Closing an energy window from both sides: three C–C π bonds of triacetylene with its C4–C5–C6 angle at 135°

Triacetylene (C₆H₂, SMILES C#CC#CC#C, with its heavy atoms numbered from the left), with its C4–C5–C6 angle set to 135°. It lies in the xy plane. Bond lengths in Å: C3–C4 1.22; C5–C6 1.21. We keep 6 electrons in 6 localized RHF/6-31G orbitals, and freeze the other 32. Filled in the mean field: 1 = πz(C3–C4), 2 = π(C5–C6), 3 = πz(C5–C6). Empty: 4 = π*(C5–C6), 5 = πz*(C5–C6), 6 = πz*(C3–C4).

H = Σ h_pq E_pq + ½ Σ (pq|rs)(E_pq E_rs − δ_qr E_ps), where E_pq = a_p†a_q + b_p†b_q, and a and b annihilate up and down electrons. Our bounds are for this finite model, defined by these rounded integrals, with h_pq = h_qp, (pq|rs) = (qp|rs) = (rs|pq) and all others zero. Repulsion integrals under 4 were replaced by their mean field. All energies are in millihartree.
h11 = −1799, h22 = −2207, h33 = −2171, h44 = −1860, h55 = −1844, h66 = −1384, h13 = −123, h15 = −77, h16 = 188, h24 = −87, h35 = −122, h36 = −63, h56 = 46
(11|11) = 463, (11|22) = 229, (11|33) = 224, (11|44) = 216, (11|55) = 240, (11|66) = 474, (22|22) = 471, (22|33) = 424, (22|44) = 473, (22|55) = 444, (22|66) = 233, (33|33) = 467, (33|44) = 441, (33|55) = 477, (33|66) = 228, (44|44) = 514, (44|55) = 467, (44|66) = 220, (55|55) = 513, (55|66) = 244, (66|66) = 510
(13|13) = 9, (15|15) = 16, (16|16) = 132, (23|23) = 19, (24|24) = 141, (25|25) = 18, (34|34) = 15, (35|35) = 135, (36|36) = 15, (45|45) = 21, (56|56) = 10
(11|15) = −42, (11|16) = −8, (11|24) = 35, (11|35) = 42, (11|36) = −38, (11|56) = 20, (22|13) = 20, (22|15) = 33, (22|16) = −47, (22|24) = 32, (22|35) = 26, (22|36) = 36, (22|56) = 11, (33|13) = 16, (33|15) = 38, (33|16) = −43, (33|24) = −8, (33|35) = −4, (33|36) = 44, (33|56) = 4, (44|13) = 13, (44|15) = 36, (44|16) = −42, (44|24) = −16, (44|35) = −15, (44|36) = 42, (55|13) = 21, (55|15) = 41, (55|16) = −52, (55|24) = 12, (55|35) = 17, (55|36) = 43, (55|56) = 10, (66|15) = −42, (66|16) = 7, (66|24) = 36, (66|35) = 41, (66|36) = −42, (66|56) = 19
(13|15) = 4, (13|16) = −24, (13|24) = 17, (13|35) = 22, (13|56) = 7, (15|36) = 12, (16|24) = −10, (16|35) = −11, (16|36) = −9, (16|56) = −23, (23|25) = 5, (23|45) = 18, (24|35) = 108, (24|36) = −8, (24|56) = 22, (25|34) = 15, (25|45) = 4, (35|36) = −10, (35|56) = 26

We want a narrow window on the energy E of the lowest singlet. Is the lower bound or the trial state more at fault? The variational 2-RDM (two-electron reduced density matrix) lower bound, or bootstrap, is a semidefinite program. Its unknowns are the one- and two-body moments (expectation values), and it minimizes ⟨H⟩ under conditions that the true state meets. The moments that it finds, the minimizer, need not be those of any state. They can be taken real, and averaged over spin rotations and the changes of orbitals' signs that leave H unchanged. We start with the sum rules ⟨N⟩ = 6, ⟨E_pq N⟩ = 6⟨E_pq⟩ and ⟨S²⟩ = 0, and with ⟨O†O⟩ ≥ 0 for every O that removes two electrons (the P condition), adds two (Q) or moves one (G). At each step we try further conditions, going on to larger ones, up to a limit, if none gains much. We shortlist them by their results, and from that list keep the cheapest that gains at least three quarters as much as the best. We then try some larger trial states, and take the smallest that would gain more than that condition did. As if full CI were out of reach, we allow at most 148 coefficients.

For orbital 1, say, α1 = a1†a1, β1 = b1†b1, α1′ = 1 − α1, n1 = E11, m1 = 2 − n1, S1 is its spin, and z1 and s1 project on zero and single occupation. A configuration lists the number of electrons in each orbital. The upper bound comes from a cheap configuration-interaction (CI) trial state, here CI in the configurations 222000, 211110, 202200, 220020 and 022002, at −7582.622. Its main configurations, with their weights rounded down, are 222000 93.2%, 211110 1.8%, 202200 1.7%, 022002 1.6%, 220020 1.3%. We start from the minimizer's likeliest configuration, and add others, now and later, in order of their gains in perturbation theory. Numbers are computed in floating point unless they are called proved. Proved bounds are rounded outwards. Unproved energies and gains can be off by 1 in their last digit, as we round them so that they add up. Working uses the printed numbers, an expectation value given without working uses the unrounded moments, and a 0 may be a small number rounded.

Step 1. P, Q and G give −7598.981, which leaves a gap of 16.359. We show a few of the moments, rounded, in units of 10⁻⁴. We mostly pick ones that differ a lot from the trial state's, or that a test below depends on.
moment | meaning | trial state | minimizer
m3 | holes in πz(C5–C6) | 461 | 750
z1 | πz(C3–C4) empty | 170 | 248
m3n6 | holes in πz(C5–C6) times electrons in πz*(C3–C4) | 0 | 348
S1·S5 | spin correlation of πz(C3–C4) and πz*(C5–C6) | 0 | −28
E53² | a pair from πz(C5–C6) to πz*(C5–C6) | −2252 | −2752
E31E65 | electrons from πz(C3–C4) to πz(C5–C6) and from πz*(C5–C6) to πz*(C3–C4) | 0 | −300
E42E53 | electrons from π(C5–C6) to π*(C5–C6) and from πz(C5–C6) to πz*(C5–C6) | −2480 | −3059
Against the trial state, the minimizer changes the terms of H that move no electrons by +29.97. Among the others, it saves most on moving two electrons from π(C5–C6) and πz(C5–C6) to π*(C5–C6) and πz*(C5–C6) (−12.33), then a pair from πz(C5–C6) to πz*(C5–C6) (−6.76), then a pair from π(C5–C6) to π*(C5–C6) (−6.31).
With K = n4 + n5 + n6 electrons excited, ⟨K(K − 1)⟩/⟨K⟩ would be 1 for double excitations alone. It is 1.00 in the trial state and 1.61 in the minimizer, whose excitations come in larger bunches.

Erdahl's T1 condition is ⟨O†O + OO†⟩ ≥ 0 for any sum O of products of three annihilators. The three-body terms cancel. T2 is like T1, but for products of a creator followed by two annihilators. The negative eigenvalues of the whole T1 matrix, over spin orbitals, add up to −1847 in those units, with most weight on products of the orbitals 126 (10%), 345 (9%), 136 (7%) and 125 (6%). Those of T2 add up to −8115, led by 2†35 (3%), 4†16 (3%), 3†24 (2%) and 5†16 (2%).

To find the numbered tests, we scan thousands of simple inequalities at the minimizer, and pick a few that it breaks, favouring short ones with a large estimated gain.

(1) X = β1′ + α5 − α1′ takes integer values, so X(X − 1) ≥ 0.
⟨½X(X − 1)⟩ = ⟨α1′ − α1′β1′ − α1′α5 + β1′α5⟩ = 259 − 248 − 74 + 56 = −7, which is impossible. The trial state gives 0.

(2) This tests the amplitude for moving two electrons from πz(C3–C4) and πz*(C5–C6) to πz(C5–C6) and πz*(C3–C4) with the T2 operators u = b1†a1a6 and v = b3†a1a5, writing (u,v) for ⟨u†v + vu†⟩.
(u,u) = ⟨α1β1′α6 + α1′β1α6′⟩ = ⟨α1′ − α1′β1′ − α1′α6 + β1′α6⟩ = 259 − 248 − 249 + 252 = 14
(v,v) = ⟨α1β3′α5 + α1′β3α5′⟩ = ⟨α1′ − α1′β3′ − α1′α5 + β3′α5⟩ = 259 − 70 − 74 + 243 = 358
(u,v) = ⟨−a6†b3†b1a5⟩ = 126
For O = 4u − v, (O,O) = 16(14) + 358 − 8(126) = −426, which is impossible. The trial state gives 314. Mixing in 426/740 ≈ 58% of the trial state would repair it, so alone it can close at most that much of the gap.

Braces limit O to some orbitals. Three sets in braces give the orbitals for each of O's three factors. Doublet or quartet limits O to that spin.
A condition's cost is its number of Lagrange multipliers: one for an equation or inequality, and r(r + 1)/2 for each spin block with r rows, which makes 2034 for P, Q and G. Its least eigenvalue is that of its matrix at the current minimizer, in the moments' units, with a row for each distinct product of operators. Its gain is the rise in the bound when we add it and solve again.
To search for good orbitals for a type of condition, we estimate the gains of many choices, solve with up to three of the most promising, and list the best. Other candidates may just take the orbitals of a numbered test. In all we solve with 10 conditions, and list 6.
condition | cost | least eigenvalue | gain
(1) alone | 1 | – | 0.021
(2) alone | 1 | – | 0.412
(2) with any coefficients | 3 | −27 | 0.418
doublet T1 on {1,3,5,6} | 210 | −49 | 1.365
quartet T1 | 210 | −32 | 0.240
T1 on {1,3}{1,2,3}{4,5,6} | 345 | −76 | 1.354
We keep doublet T1 on {1,3,5,6}, and the gap falls to 14.994.

We can also lower the upper bound. The trial state has 6 coefficients, one for each spin-adapted configuration, and we try some with more.
trial state | coefficients | fall in energy
CI with a fixed number of electrons in each group of orbitals (2 in {1,6}, 2 in {2,4}, 2 in {3,5}) | 37 | 6.907
CISD (up to two electrons moved from 222000) | 55 | 5.677
CISDT (up to three electrons moved from 222000) | 120 | 6.178
multireference CISD (up to two electrons moved from 222000 or 211110) | 129 | 9.929
We move to CI with a fixed number of electrons in each group of orbitals (2 in {1,6}, 2 in {2,4}, 2 in {3,5}), at −7589.529, and the gap falls to 8.087.

Step 2.
moment | meaning | trial state | minimizer
m3 | holes in πz(C5–C6) | 576 | 745
z2 | π(C5–C6) empty | 226 | 259
n4n6 | electrons in π*(C5–C6) times electrons in πz*(C3–C4) | 30 | 233
S2·S6 | spin correlation of π(C5–C6) and πz*(C3–C4) | 0 | 33
E42E53 | electrons from π(C5–C6) to π*(C5–C6) and from πz(C5–C6) to πz*(C5–C6) | −2731 | −3033
⟨K(K − 1)⟩/⟨K⟩ is 1.42, against 1.13 in the trial state.

The negative eigenvalues of T1 add up to −1077, led by 126 (13%), 345 (10%), 234 (7%) and 245 (7%). Those of T2 add up to −4778, led by 4†24 (4%), 2†35 (4%), 2†24 (4%) and 5†24 (3%).

(3) The spin of π(C5–C6) can't pair fully with πz(C5–C6) and π*(C5–C6) at once. They have spin j ≤ 1, and its product with a spin ½ is at least −(j + 1)/2. So S2·(S3 + S4) ≥ −s2.
⟨s2 + S2·S3 + S2·S4⟩ = 237 + (−109) + (−159) = −31, which is impossible. The trial state gives 7.6. So alone it can close at most 31/38.6 ≈ 80% of the gap.

(4) The spin of π(C5–C6) can couple to πz*(C3–C4) only while that holds one electron, and S2·S6 is −¾ in a singlet and ¼ in a triplet. So S2·S6 ≤ ¼ s6.
⟨¼ s6 − S2·S6⟩ = ¼(51) − 33 = −20.25, which is impossible. The trial state gives 4.4. So alone it can close at most 20.25/24.65 ≈ 82% of the gap.

T2′ extends T2 by letting each of its two squares add its own single annihilators, on any of the same orbitals, to O.
We solve with 12 conditions, and list 7.
condition | cost | least eigenvalue | gain
(4) alone | 1 | – | 0.022
(3) alone | 1 | – | 0.041
quartet T1 | 210 | −15 | 0.202
T1 on {1,3}{1,2,3}{4,5,6} | 345 | −61 | 0.613
T2′ on {2,3,4} | 606 | −34 | 0.179
T1 on {2,3,5}{3,4,5}{2,4,5,6} | 650 | −45 | 0.904
T2 on {2,3,4}†{2,5}{3,4,5} | 681 | −47 | 0.746
We keep T1 on {2,3,5}{3,4,5}{2,4,5,6}, and the gap falls to 7.183.

trial state | coefficients | fall in energy
the same CI with 220011, 121002 and 211101 added | 41 | 2.335
the same CI with 220011, 121002, 211101, 022011, 202020, 220200, 122010 and 022020 added | 46 | 3.646
multireference CISD (up to two electrons moved from 222000 or 211110) | 129 | 3.022
multireference CISD (up to two electrons moved from 222000, 211110 or 202200) | 137 | 3.731
We move to the same CI with 220011, 121002 and 211101 added, at −7591.864, and the gap falls to 4.848.

Step 3.
moment | meaning | trial state | minimizer
z1 | πz(C3–C4) empty | 208 | 236
m2n6 | holes in π(C5–C6) times electrons in πz*(C3–C4) | 34 | 251
n4n6 | electrons in π*(C5–C6) times electrons in πz*(C3–C4) | 34 | 248
E13E65 | electrons from πz(C5–C6) to πz(C3–C4) and from πz*(C5–C6) to πz*(C3–C4) | 0 | −48
E42E53 | electrons from π(C5–C6) to π*(C5–C6) and from πz(C5–C6) to πz*(C5–C6) | −2723 | −3044
Against the trial state, the minimizer changes the terms of H that move no electrons by +9.70. Among the others, it saves most on moving two electrons from π(C5–C6) and πz(C5–C6) to π*(C5–C6) and πz*(C5–C6) (−6.73), then an electron from πz*(C5–C6) to πz*(C3–C4) (−2.28).
⟨K(K − 1)⟩/⟨K⟩ is 1.37, against 1.13 in the trial state.

The negative eigenvalues of T1 add up to −304, led by 126 (16%), 146 (11%), 345 (7%) and 136 (6%). Those of T2 add up to −1702, led by 4†24 (5%), 6†16 (5%), 2†24 (4%) and 1†16 (3%).

(5) This tests the amplitude for moving two electrons from πz(C5–C6) and πz*(C5–C6) to πz(C3–C4) and πz*(C3–C4) with the T2 operators u = b1†a1a5, v = b3†a1a6 and w = b1†a1a6.
(u,u) = ⟨α1β1′α5 + α1′β1α5′⟩ = ⟨α1′ − α1′β1′ − α1′α5 + β1′α5⟩ = 254 − 236 − 38 + 24 = 4
(v,v) = ⟨α1β3′α6 + α1′β3α6′⟩ = ⟨α1′ − α1′β3′ − α1′α6 + β3′α6⟩ = 254 − 34 − 240 + 33 = 13
(w,w) = ⟨α1β1′α6 + α1′β1α6′⟩ = ⟨α1′ − α1′β1′ − α1′α6 + β1′α6⟩ = 254 − 236 − 240 + 241 = 19
(u,v) = ⟨−a6†b1†b3a5⟩ = 9
(u,w) = ⟨−a6†a5α1′ + a6†a5β1′⟩ = −(−34) + (−30) = 4
(v,w) = ⟨b3†b1α1′ − b3†b1α6⟩ = 40 − 47 = −7
For O = 3u − 2v − w, (O,O) = 9(4) + 4(13) + 19 − 12(9) − 6(4) + 4(−7) = −53, which is impossible. The trial state gives 32.

We can ask that a few orbitals have a positive reduced density matrix, with only the electron numbers and spins that the other orbitals can complete. Its higher moments are new unknowns, shared with any other condition on those orbitals. A density matrix has a row for each allowed state. Higher moments are chosen to make the least eigenvalue as large as possible, even where kept conditions share them.
We solve with 11 conditions, and list 6.
condition | cost | least eigenvalue | gain
T2 on {1,3}†{1}{5,6} | 46 | −4.1 | 0.034
T2′ on {2,3,4} | 606 | −3.0 | 0.021
T2 on {2,3,4}†{2,5}{3,4,5} | 681 | −3.5 | 0.040
doublet T1 on {1,3,5}{1,3,4,6}{1,4,5,6} | 741 | −9.7 | 0.179
T2 on {1,2,3}†{1,3}{4,5,6} | 837 | −12 | 0.104
density matrix of {1,3,5,6} | 860 | −0.29 | 0.534
The last addition has cut the gain of T2 on {2,3,4}†{2,5}{3,4,5} from 0.746 to 0.040. We keep the density matrix of {1,3,5,6}, and the gap falls to 4.314.

trial state | coefficients | fall in energy
the same CI with 022011, 202020 and 220200 added | 44 | 1.044
the same CI with 022011, 202020, 220200, 220002, 122010, 200211, 121020 and 022020 added | 49 | 1.821
CI with at most two singly occupied orbitals | 110 | −20.927
multireference CISD (up to two electrons moved from 222000, 211110 or 202200) | 137 | 1.396
We move to the same CI with 022011, 202020 and 220200 added, at −7592.908, and the gap falls to 3.270.

Step 4.
moment | meaning | trial state | minimizer
m1n4 | holes in πz(C3–C4) times electrons in π*(C5–C6) | 30 | 188
m2n6 | holes in π(C5–C6) times electrons in πz*(C3–C4) | 35 | 211
n4n6 | electrons in π*(C5–C6) times electrons in πz*(C3–C4) | 35 | 209
E42² | a pair from π(C5–C6) to π*(C5–C6) | −2859 | −2951
E42E53 | electrons from π(C5–C6) to π*(C5–C6) and from πz(C5–C6) to πz*(C5–C6) | −2753 | −3015

The negative eigenvalues of T1 add up to −217, led by 126 (23%), 146 (13%), 345 (9%) and 245 (8%). Those of T2 add up to −1186, led by 4†24 (7%), 2†24 (4%), 4†16 (4%) and 1†14 (3%).

We solve with 20 conditions, and list 9.
condition | cost | least eigenvalue | gain
T2 on {2,4}†{1,3,6}{1,5,6} | 484 | −24 | 0.024
doublet T1 on {2,4}{1,3,5,6}{1,3,5,6} | 528 | −23 | 0.119
T2′ on {1,3,4} | 606 | −10 | 0.000
doublet T1 on {1,3,5}{1,3,4,6}{1,4,5,6} | 741 | −8.2 | 0.004
density matrix of {2,3,4,5} | 860 | −0.27 | 0.581
T1 on {1,2,4}{3,5,6}{2,3,5,6} | 1023 | −19 | 0.089
T2′ on {3,4,5,6}†{1,2,3}{2,3,5} | 2646 | −7.8 | 0.497
all of T1 | 2695 | −23 | 0.176
T2 on {1,2,3,4,5}†{1,2,4}{2,3,4} | 2950 | −16 | 0.021
We keep the density matrix of {2,3,4,5}, and the gap falls to 2.689.

trial state | coefficients | fall in energy
the same CI with 220002, 122010 and 200211 added | 47 | 0.544
the same CI with 220002, 122010, 200211, 022020, 121020, 111102, 120012 and 021021 added | 53 | 0.911
We move to the same CI with 220002, 122010, 200211, 022020, 121020, 111102, 120012 and 021021 added, at −7593.819, and the gap falls to 1.778.

Step 5.
moment | meaning | trial state | minimizer
m1m2 | holes in πz(C3–C4) times holes in π(C5–C6) | 31 | 139
m1n4 | holes in πz(C3–C4) times electrons in π*(C5–C6) | 31 | 140
m2n6 | holes in π(C5–C6) times electrons in πz*(C3–C4) | 38 | 144
E42² | a pair from π(C5–C6) to π*(C5–C6) | −2867 | −2925
E42E53 | electrons from π(C5–C6) to π*(C5–C6) and from πz(C5–C6) to πz*(C5–C6) | −2758 | −2882
Against the trial state, the minimizer changes the terms of H that move no electrons by +3.41. Among the others, it saves most on moving two electrons from π(C5–C6) and πz(C5–C6) to π*(C5–C6) and πz*(C5–C6) (−2.53), then a pair from π(C5–C6) to π*(C5–C6) (−0.82).

The negative eigenvalues of T1 add up to −315, led by 126 (22%), 146 (19%), 345 (9%) and 235 (7%). Those of T2 add up to −1553, led by 4†24 (6%), 2†24 (4%), 6†46 (4%) and 6†26 (4%).

We solve with 14 conditions, and list 9. From a long list like this one we also drop some at random, but never the best of all.
condition | cost | least eigenvalue | gain
density matrices of {1,2,5}, {1,2,6}, {3,4,6} and {4,5,6} | 420 | −2.1 | 0.016
doublet T1 | 2485 | −32 | 0.105
T2′ on {3,4,5,6}†{1,2,3}{2,3,5} | 2646 | −5.2 | 0.207
all of T1 | 2695 | −32 | 0.106
T2′ on {2,4,5,6} | 2928 | −29 | 0.008
T2 on {2,3,4}†{1,2,3,6}{1,2,3,5,6} | 3093 | −32 | 0.062
quartet T2 | 4095 | −29 | 0.097
T2′ on {1,2,3,4,5}†{1,3,5,6}{2,3,4,5} | 13773 | −34 | 0.367
all of T2 | 27531 | −49 | 0.914
We keep all of T2, and the gap falls to 0.864.

trial state | coefficients | fall in energy
the same CI with 101202, 012111 and 112110 added | 58 | 0.110
the same CI with 101202, 012111, 112110, 201201, 002211, 002022, 020202 and 101220 added | 63 | 0.199
The condition gained more, so the trial state stays.

We stop here, as the conditions have grown too costly.

These five additions cost 30111. Leaving out each addition in turn would lose 0.000, 0.000, 0.055, 0.128 and 0.914. So T1 on {2,3,5}{3,4,5}{2,4,5,6}, for one, could now be dropped. For comparison, with the last trial state, P, Q and G would leave 2.367 with all of T1 at a cost of 2695, or 0.997 with all of T2′ at a cost of 30201.

For the conditions that we kept, the Lagrange multipliers write H as a constant plus terms with nonnegative expectation values (a sum-of-squares certificate, too long to print). Rounding them and the trial state, checking in exact arithmetic and rounding the result outwards proves −7594.684 ≤ E ≤ −7593.818.
Evaluating the certificate in the trial state shows where the remaining gap is, rounded so as to add up: 0.311 in G, 0.082 in the density matrix of {1,3,5,6}, 0.095 in the density matrix of {2,3,4,5} and 0.376 in all of T2. The other conditions have under 0.001 each. Full CI, which is affordable here, gives −7594.108, so 0.289 of the gap is the trial state's own error.